Six spin-½ electrons on Haldane's sphere at 2l = 8 with Coulomb repulsion, total spin 1

N = 6 spin-½ electrons share the 9 orbitals of one Landau level on a sphere, a finite shell with l = 4. That is the value 2l = (3/2) N − 1 of the singlet ν = 2/3 state. With n_m the number of pairs of angular momentum 2l − m (spin triplets for odd m, singlets otherwise), and Haldane's pseudopotentials V_m as coefficients,
H = 0.9872 n₀ + 0.5085 n₁ + 0.3937 n₂ + 0.3394 n₃ + 0.308 n₄ + 0.2883 n₅ + 0.2757 n₆ + 0.2682 n₇ + 0.2647 n₈.
These are the rounded values for 1/r (in units of e²/εℓ) in the n = 0 Landau level, with r the chord in magnetic lengths ℓ and radius √4. There is no neutralizing background. Bound the lowest energy E with total spin S = 1.

Bounds are rounded outwards (lower ones down, upper ones up), and the certificate's constant down. Gaps come from the printed numbers.

The 9 numbers n_m ≥ 0 sum to 15, of which S(S + 1)/2 + 3N(N − 2)/8 = 10 are triplets. Spread evenly over the pair states they give 6.864, the mean energy of all 3,402 states with S = S_z = 1. The best S = 1 vector in 328 occupation states (30 ms) gives E ≤ 5.598. Gaps to the upper bound are given as shares of the 1.266 gained below that mean.

Minimizing ⟨H⟩ over mean n_m, under conditions that every state obeys, bounds E from below. The rank-k density multipole has the square G_k = 6 + 2 Σ R_k(m) n_m ≥ 0, where the 6j symbol in R_k(m) = 9(−1)^m{4 4 8−m; 4 4 k} makes it a polynomial in x = (8 − m)(9 − m)/40 − 1: R₁ = x, R₂ = (120 x² + 3 x − 40)/77. The spin density gives G′_k = 18 + 2 (Σ_triplet − 3 Σ_singlet) R_k n_m ≥ 0.
With G₁ alone, the minimum 5.245 has n₂ = 40/11, n₃ = 10 and n₄ = 15/11, where R₁ ≈ 0.050, −0.250, −0.500 and G₁ = 0.
With G₁ and G₂ alone, the minimum 5.475 has n₁ ≈ 1.84, n₂ = 5, n₃ = 70/13 and n₇ = 25/9, where R₂ ≈ −0.255, −0.514, −0.432, 0.850 and G₁ = G₂ = 0.
Each row gives the bound, and the multipole that its minimum violates most (relative to its constant term), both from unrounded n_m.
conditions | E ≥ | gap | worst multipole | time
G_k, k ≤ 1 | 5.245 | 28% | G₂ = −6.8 | <1 ms
G_k, k ≤ 2 | 5.475 | 9.7% | all ≥ 0 | <1 ms
all G_k, G′_k | 5.475 | 9.7% | all ≥ 0 | 2 ms
Onsager's choice, subtracting the potential's own multipole expansion, gives 4.955 (gap 51%).

A rounded certificate for the full linear program subtracts
0.12 G₁ + 0.038 G₂ + 0.011 (triplets − 10)
from H, leaving the constant −0.83800 and pair energies ≥ 0.42060. So E ≥ 15·0.42060 − 0.83800 ≥ 5.471. The best trial state's excess of 0.127 over that sits, by unrounded values, in G₂ (42%), n₄ (21%), n₅ (16%), G₁ (9%) and n₆ (7%), with the other 5% in smaller terms. The unrounded certificate, which isn't printed, proves the stronger 5.475.

For cubic O, O†O + OO† has no three-body part, so it constrains the n_m too. Its positivity for O = a†a†a† (T1: 18 blocks up to 3×3, 20 ms) leaves the bound as it is. Adding O = a†a†a (T2: 24 blocks up to 9×9, 50 ms) gives 5.532 (gap 5.2%). In all, 5.532 ≤ E ≤ 5.598, with the lower bound from the run with T2, whose own certificate isn't printed.

The mean n_m at each optimum, and the structure factor from all the unrounded n_m (uncertified):
m | x | spread evenly | linear program | + T1, T2 | best trial
0 | 0.80 | 1.89 | 0 | 0.00 | 0.01
1 | 0.40 | 4.17 | 1.84 | 2.78 | 3.65
2 | 0.05 | 1.44 | 5.00 | 3.94 | 2.90
3 | −0.25 | 3.06 | 5.38 | 3.88 | 3.09
4 | −0.50 | 1.00 | 0 | 0.83 | 1.43
5 | −0.70 | 1.94 | 0 | 1.79 | 2.44
6 | −0.85 | 0.56 | 0 | 0.16 | 0.56
7 | −0.95 | 0.83 | 2.78 | 1.54 | 0.83
8 | −1.00 | 0.11 | 0 | 0.07 | 0.11
G_k/6 for k = 1, …, 8, linear program: 0, 0, 0.35, 2.34, 0.83, 0.52, 1.13, 0.22.
+ T1, T2: 0.00, 0.11, 0.62, 1.41, 0.98, 0.84, 0.83, 0.48.
Best trial: 0.02, 0.23, 0.72, 0.82, 0.98, 0.93, 0.75, 0.73.

The same conditions, spin by spin:
S | E ≥ | E ≤
0 | 5.528 | 5.554
1 | 5.532 | 5.598
2 | 5.546 | 5.639
3 | 5.590 | 5.667
The ground state must have S = 0, 1 or 2. A Zeeman term −B S_z forces S = 3 when B > 0.121, and can't when 0 ≤ B < 0.012.